A moment hierarchy for spins 1 on a polyhedron of 3 triangles, 6 quadrilaterals, 3 pentagons and 6 hexagons

All 26 sites have spin s = 1. H = Σ J Sᵢ·Sⱼ over 42 bonds:
J = 1 on the path 1–2–…–26, 1–7, 1–18, 2–6, 3–11, 4–11, 5–8, 7–21, 7–22, 9–26, 10–13, 11–17, 12–16, 14–25, 15–25, 19–25, 20–24, 23–26
It has 2.5×10¹² states and 6 site symmetries. Enclose its ground-state energy E₀.

Bounds are rounded outwards (lower ones down, upper ones up). Gaps and percentages come from the printed bounds.

Luttinger–Tisza. As a matrix, J + diag(μ) ⪰ 0 for μ = 2.99 on {1,8,10,17,19,26}, 2.9 on {2,5,13,16,20,23}, 1.42 on {3,4,14,15,21,22}, 2.95 on {6,12,24}, 4.62 on {7,11,25} and 3.01 on {9,18}. Then H + ½Σ μSᵢ² is a sum of squares, and E₀ ≥ −½Σ μ s(s+1) = −½(6×2.99×2 + 6×2.9×2 + 6×1.42×2 + 3×2.95×2 + 3×4.62×2 + 2×3.01×2) ≥ −72.590. With s² instead, unentangled states have ⟨H⟩ ≥ −36.295.

Or split H into solvable pieces and their symmetry images, and add up the minima. S(A) sums the spins on the sites A:
  S₂·S(1,3,6) ≥ −1×(3 + 1) = −4 [6 images]
  S₇·S(1,6,8) ≥ −1×(3 + 1) = −4; likewise S₁₁·S(10,12,17) and S₂₅·S(19,24,26)
  S₉·S(8,10,26) ≥ −1×(3 + 1) = −4; likewise S₁₈·S(1,17,19)
  0.5 S(3,4,11)² ≥ 0; likewise S(7,21,22)² and S(14,15,25)²
Subtract the squares' s(s+1) terms, 4.5×2 = 9. So E₀ ≥ −6×4 − 3×4 − 2×4 − 9 = −53. Luttinger–Tisza's optimum would make S₉·S(8,10,26) ≈ −6.0, below its minimum.

Singlets on 1–7, 2–3, 4–11, 5–6, 8–9, 10–13, 12–16, 14–15, 17–18, 19–25, 20–24, 21–22, 23–26 give E₀ ≤ −13×2 = −26.

Matrix-product states of spin 1 keeping 10, 30, 100 and 300 multiplets (50 s) certify E₀ ≤ −44.291, −45.058, −45.199 and −45.215. From below, minimize ⟨H⟩ over moments that obey ⟨O†O⟩ ≥ 0 for O in a growing span of operators, and two commutator conditions that any ground state meets. Quadratics are Sᵢ·Sⱼ, Sᵢ×Sⱼ and the symmetric traceless tensors SᵢᵃSⱼᵇ (also with i = j). Gaps are relative to the best trial energy, −45.215:
  the identity and the 26 spins, which is Luttinger–Tisza with the best μ (59 moments, <0.1 s): E₀ ≥ −72.446, gap 60%
  + quadratics on the 42 bonds (694 moments, 0.7 s): E₀ ≥ −47.800, gap 5.7%
  + ⟨[H, Sᵢ·Sⱼ×Sₖ]⟩ = 0 on connected sites, where it needs no new moments (694 moments, 0.8 s): no gain at this precision
  + ⟨[O†, [H, O]]⟩ ≥ 0 on bonds (714 moments, 2 s): E₀ ≥ −47.784, gap 5.7%
So −1.8379 ≤ E₀/26 ≤ −1.7390. Entanglement gains at least −36.295 + 45.215 = 8.92, and the enclosure's width, 2.569, is 29% of that.

The quadratics gain 24.646 in reaching −47.800. That bound falls to −50.955 (13% of the gain lost) without Sᵢ·Sⱼ, falls to −64.757 (69% of the gain lost) without Sᵢ×Sⱼ and barely changes without the tensors.

Uncertified mean ⟨Sᵢ·Sⱼ⟩ in the last relaxation (trial state in brackets), for 57 of the 325 pairs:
  distance 1: −1.252 (−1.262) on 6 pairs like 1–2, −1.200 (−1.165) on 6 pairs like 1–7, −1.271 (−1.216) on 6 pairs like 1–18, −1.322 (−1.021) on 6 pairs like 2–3, −1.205 (−1.198) on 6 pairs like 2–6, −0.663 (−1.107) on 3 pairs like 3–4, −0.765 (−0.513) on 6 pairs like 3–11
  distance 2: 0.826 (0.548) on 6 pairs like 1–3
  distance 3: 0.461 (0.199) on 6 pairs like 1–4
  distance 4: 0.848 (0.696) on 6 pairs like 1–10
The pieces' gap of 17% arises as the trial state's unrounded correlations give S₂·S(1,3,6) ≈ −3.48 against −4, S₇·S(1,6,8) ≈ −3.55 against −4, S₉·S(8,10,26) ≈ −3.65 against −4 and 0.5 S(3,4,11)² ≈ 0.87 against 0.

With ⟨H⟩ at most the trial energy, quadratics and commutators certify that in any ground state ⟨Sᵢ·Sⱼ⟩, averaged over the 6 pairs like 3–11, is in [−1.408, −0.035], out of [−2, 1]. Likewise S(S+1) ≤ 86.5, so the total spin is at most 8.